Temple's inequality for a linear rotor in an axial field

(a) A linear rotor has H = L² + V with V = −2 cos θ + (1/4) cos²θ, in units of its rotational constant. E₀ is its lowest energy. Enclose E₀ from the mean and variance of H in simple states, with a proved bound on the next level.
(b) As in (a), with V = −2 cos θ + cos²θ.
(c) As in (a), with V = −2 cos θ + 2 cos²θ.

Bounds are rounded outwards (lower ones down, upper ones up), and energy variances are rounded up. Gaps and percentages come from the rounded numbers as printed.

(a) The ground state has no node, so work among functions of θ alone. Here ∇²ψ = ψ″ + ψ′ cot θ, with weight sin θ. With c = cos θ ∈ [−1, 1], V = c²/4 − 2c.

Let E₁ be the next level in this sector. Without V, level n is n(n + 1). Since
  V + 7/4 = c²/4 − 2c + 7/4 = (1 − c)(7/4 − c/4) ≥ 0
min–max gives E₁ ≥ 2 − 7/4 = 1/4.

If E₁ ≥ ρ, then (H − E₀)(H − ρ) ≥ 0, so a state of mean energy η < ρ and variance σ² gives Temple's bounds η − σ²/(ρ − η) ≤ E₀ ≤ η. Take ρ = 1/4.

For ψ = 1 + 3c/5, Hψ = 3c³/20 − 19c²/20 − 4c/5. Averaging over the normalized measure, ⟨cⁿ⁺²⟩/⟨cⁿ⟩ = (n + 1)/(n + 3) and odd moments vanish, so ⟨c²⟩ = 1/3, ⟨c⁴⟩ = 1/5 and ⟨c⁶⟩ = 1/7. Then
  ‖ψ‖² = ⟨9c²/25 + 6c/5 + 1⟩ = 3/25 + 1 = 28/25
  (ψ, Hψ) = ⟨9c⁴/100 − 21c³/50 − 143c²/100 − 4c/5⟩ = 9/500 − 143/300 = −172/375
  ‖Hψ‖² = ⟨9c⁶/400 − 57c⁵/200 + 53c⁴/80 + 38c³/25 + 16c²/25⟩ = 9/2800 + 53/400 + 16/75 = 733/2100
so η = (−172/375)/(28/25) = −43/105 and σ² = (733/2100)/(28/25) − (43/105)² < 0.144. Thus E₀ ≥ −43/105 − 0.144/(1/4 + 43/105) > −0.628.

So −0.628 ≤ E₀ ≤ −0.409, a gap of 17% of the zero-point energy (1.30). Numerically (uncertified) E₀ ≈ −0.4528. On the same scale the lower bound misses it by 13%, and the upper by 3.4%. With the numerical E₁ ≈ 2.410 for ρ, this state would give about −0.4606 (uncertified).

(b) With c = cos θ ∈ [−1, 1], V = c² − 2c.

Without V, level n is n(n + 1). Since
  V + 1 = c² − 2c + 1 = (1 − c)² ≥ 0
min–max gives E₁ ≥ 2 − 1 = 1.

Take ρ = 1.

For ψ = 1 + 2c/3, Hψ = 2c³/3 − c²/3 − 2c/3. Averaging over the normalized measure, ⟨cⁿ⁺²⟩/⟨cⁿ⟩ = (n + 1)/(n + 3) and odd moments vanish, so ⟨c²⟩ = 1/3, ⟨c⁴⟩ = 1/5 and ⟨c⁶⟩ = 1/7. Then
  ‖ψ‖² = ⟨4c²/9 + 4c/3 + 1⟩ = 4/27 + 1 = 31/27
  (ψ, Hψ) = ⟨4c⁴/9 + 4c³/9 − 7c²/9 − 2c/3⟩ = 4/45 − 7/27 = −23/135
  ‖Hψ‖² = ⟨4c⁶/9 − 4c⁵/9 − 7c⁴/9 + 4c³/9 + 4c²/9⟩ = 4/63 − 7/45 + 4/27 = 53/945
so η = (−23/135)/(31/27) = −23/155 and σ² = (53/945)/(31/27) − (23/155)² < 0.0269. Thus E₀ ≥ −23/155 − 0.0269/(1 + 23/155) > −0.17182.

For ψ = 1 + 3c/4 + c²/12, Hψ = c⁴/12 + 7c³/12 − c/2 − 1/6. With ⟨c⁸⟩ = 1/9 as well,
  ‖ψ‖² = ⟨c⁴/144 + c³/8 + 35c²/48 + 3c/2 + 1⟩ = 1/720 + 35/144 + 1 = 56/45
  (ψ, Hψ) = ⟨c⁶/144 + c⁵/9 + 25c⁴/48 + 13c³/24 − 7c²/18 − 5c/8 − 1/6⟩ = 1/1008 + 5/48 − 7/54 − 1/6 = −289/1512
  ‖Hψ‖² = ⟨c⁸/144 + 7c⁷/72 + 49c⁶/144 − c⁵/12 − 11c⁴/18 − 7c³/36 + c²/4 + c/6 + 1/36⟩ = 1/1296 + 7/144 − 11/90 + 1/12 + 1/36 = 31/810
so η = (−289/1512)/(56/45) = −1445/9408 and σ² = (31/810)/(56/45) − (1445/9408)² < 0.00717. Thus E₀ ≥ −1445/9408 − 0.00717/(1 + 1445/9408) > −0.15981.

So −0.15981 ≤ E₀ ≤ −0.15359, a gap of 0.74% of the zero-point energy (0.846). Numerically (uncertified) E₀ ≈ −0.154305. On the same scale the lower bounds −0.17182 and −0.15981 miss it by 2.1% and 0.65%, and the upper bounds −0.14838 and −0.15359 by 0.70% and 0.085%. With the numerical E₁ ≈ 2.780 for ρ, the last state would give about −0.156037 (uncertified).

(c) With c = cos θ ∈ [−1, 1], V = 2c² − 2c.

Without V, level n is n(n + 1). Since
  V + 1/2 = 2c² − 2c + 1/2 = 2(c − 1/2)² ≥ 0
min–max gives E₁ ≥ 2 − 1/2 = 3/2.

Take ρ = 3/2.

For ψ = 1 + 2c/3, Hψ = 4c³/3 + 2c²/3 − 2c/3. Averaging over the normalized measure, ⟨cⁿ⁺²⟩/⟨cⁿ⟩ = (n + 1)/(n + 3) and odd moments vanish, so ⟨c²⟩ = 1/3, ⟨c⁴⟩ = 1/5 and ⟨c⁶⟩ = 1/7. Then
  ‖ψ‖² = ⟨4c²/9 + 4c/3 + 1⟩ = 4/27 + 1 = 31/27
  (ψ, Hψ) = ⟨8c⁴/9 + 16c³/9 + 2c²/9 − 2c/3⟩ = 8/45 + 2/27 = 34/135
  ‖Hψ‖² = ⟨16c⁶/9 + 16c⁵/9 − 4c⁴/3 − 8c³/9 + 4c²/9⟩ = 16/63 − 4/15 + 4/27 = 128/945
so η = (34/135)/(31/27) = 34/155 and σ² = (128/945)/(31/27) − (34/155)² < 0.0699. Thus E₀ ≥ 34/155 − 0.0699/(3/2 − 34/155) > 0.164.

So 0.164 ≤ E₀ ≤ 0.220, a gap of 7.9% of the zero-point energy (0.711). Numerically (uncertified) E₀ ≈ 0.2105. On the same scale the lower bound misses it by 6.5%, and the upper by 1.3%. With the numerical E₁ ≈ 3.275 for ρ, this state would give about 0.1965 (uncertified).